As–H stretches of cyclopropylarsine with 2 quanta

In cyclopropylarsine (SMILES [AsH2]C1CC1), with the dihedral H–C–As–(lone pair) near 180°, take 2 As–H bonds that share their As atom, namely those of the AsH₂ group, and no other motion. With Δrᵢ a bond's extension and Morse parameters a = 1.54 Å⁻¹, let xᵢ = aᵢΔrᵢ ∈ ℝ, pᵢ = −i∂/∂xᵢ and yᵢ = 1 − exp(−xᵢ). Masses, angles and B3LYP/def2-SVP force constants, rounded, give in cm⁻¹

H = 40.2(p₁² + p₂²) − 0.04p₁p₂ + 29200(y₁² + y₂²) − 230y₁y₂.

With eigenvalues E₀ ≤ E₁ ≤ … counted by multiplicity, enclose the cluster E₃ to E₅, in which the bonds share 2 quanta. All claims are about this model, not about experiment.

Bounds, including derived ones and the highest Ritz value, are rounded outwards (lower ones down, upper ones up), and the fraction paid for each cross term is rounded up. Percentages come from the printed numbers.

Uncoupled, the Morse levels are 2166.878(v + ½) − 40.2(v + ½)². In products of those states the cluster's diagonal energies are 6238.9 for |20⟩, |02⟩; 6319.0 for |11⟩. Moving one quantum gives elements such as ⟨20|H|11⟩ = −6.2; for harmonic bonds 1 and 2 with a single quantum it would be −0.02·26.95 − 115/26.95 = −4.8, where 26.95 is √(29200/40.2). The eigenvalues of this block are the usual local-mode estimate, and are not bounds.

To count levels, pay for each cross term out of its two squares (2|ab| ≤ a² + b²). That leaves 0.999 of the pᵢ² terms and 0.996 of the yᵢ² terms, so H is at least a sum of Morse oscillators with levels 2161.458(v + ½) − 40.1598(v + ½)². It gives E₃ ≥ 6223.3, which is 14.5 too low. But it has just 6 states with at most 2 quanta, and the lowest of the others, |03⟩, proves E₆ ≥ 8143.8.

That is 1824 above the highest Ritz value in those 6 products, 6319.99, so Temple's inequality, with that Ritz vector's variance, gives E₅ ≥ 6319.94. For the other levels it would divide by spacings inside the cluster. Lehmann's method needs only the outer gap: if (H − λ)(H − 8143.8) is negative on a j-dimensional space, then E_(6−j) > λ. The table gives the distance between Lehmann's and Ritz's bounds before rounding (but with their floating-point margins), for three levels and for the widest in the cluster, which is also given relative to the cluster's spread of 82.2.

quanta in the basis | functions | E₀ | E₃ | E₅ | widest | widest/spread | time
≤ 2 | 6 | 0.00016 | 0.023 | 0.036 | 0.036 | 0.044% | 40 ms
≤ 4 | 15 | 1.1×10⁻⁶ | 0.0025 | 0.0028 | 0.0028 | 0.0034% | 30 ms
≤ 6 | 28 | 2.9×10⁻⁸ | 4.3×10⁻⁵ | 3.4×10⁻⁵ | 4.3×10⁻⁵ | 5.2×10⁻⁵% | 40 ms
≤ 8 | 45 | 2.2×10⁻⁸ | 9.8×10⁻⁷ | 6.6×10⁻⁷ | 9.8×10⁻⁷ | 1.2×10⁻⁶% | 60 ms

The best enclosures are 2146.69533 ≤ E₀ ≤ 2146.69534 and the following. The last column is the Ritz state's weight on products with all quanta in one bond, uncertified.

level | enclosure | block's eigenvalue | which is | weight
E₃ | [6237.80251, 6237.80252] | 6237.8140 | too high | 0.99
E₄ | [6239.09103, 6239.09104] | 6239.1060 | too high | 1.00
E₅ | [6319.96308, 6319.96309] | 6319.9773 | too high | 0.01

The same calculation encloses the lower clusters. The lowest 2 levels of a cluster span [9.0767, 9.0768] with 1 quantum and [1.2885, 1.2886] with 2. So for these As–H bonds the span provably shrinks from 1 to 2 quanta.

Gaps and ratios use the printed bounds unless stated. Intermediate decimals and uncertified values are each rounded from full precision.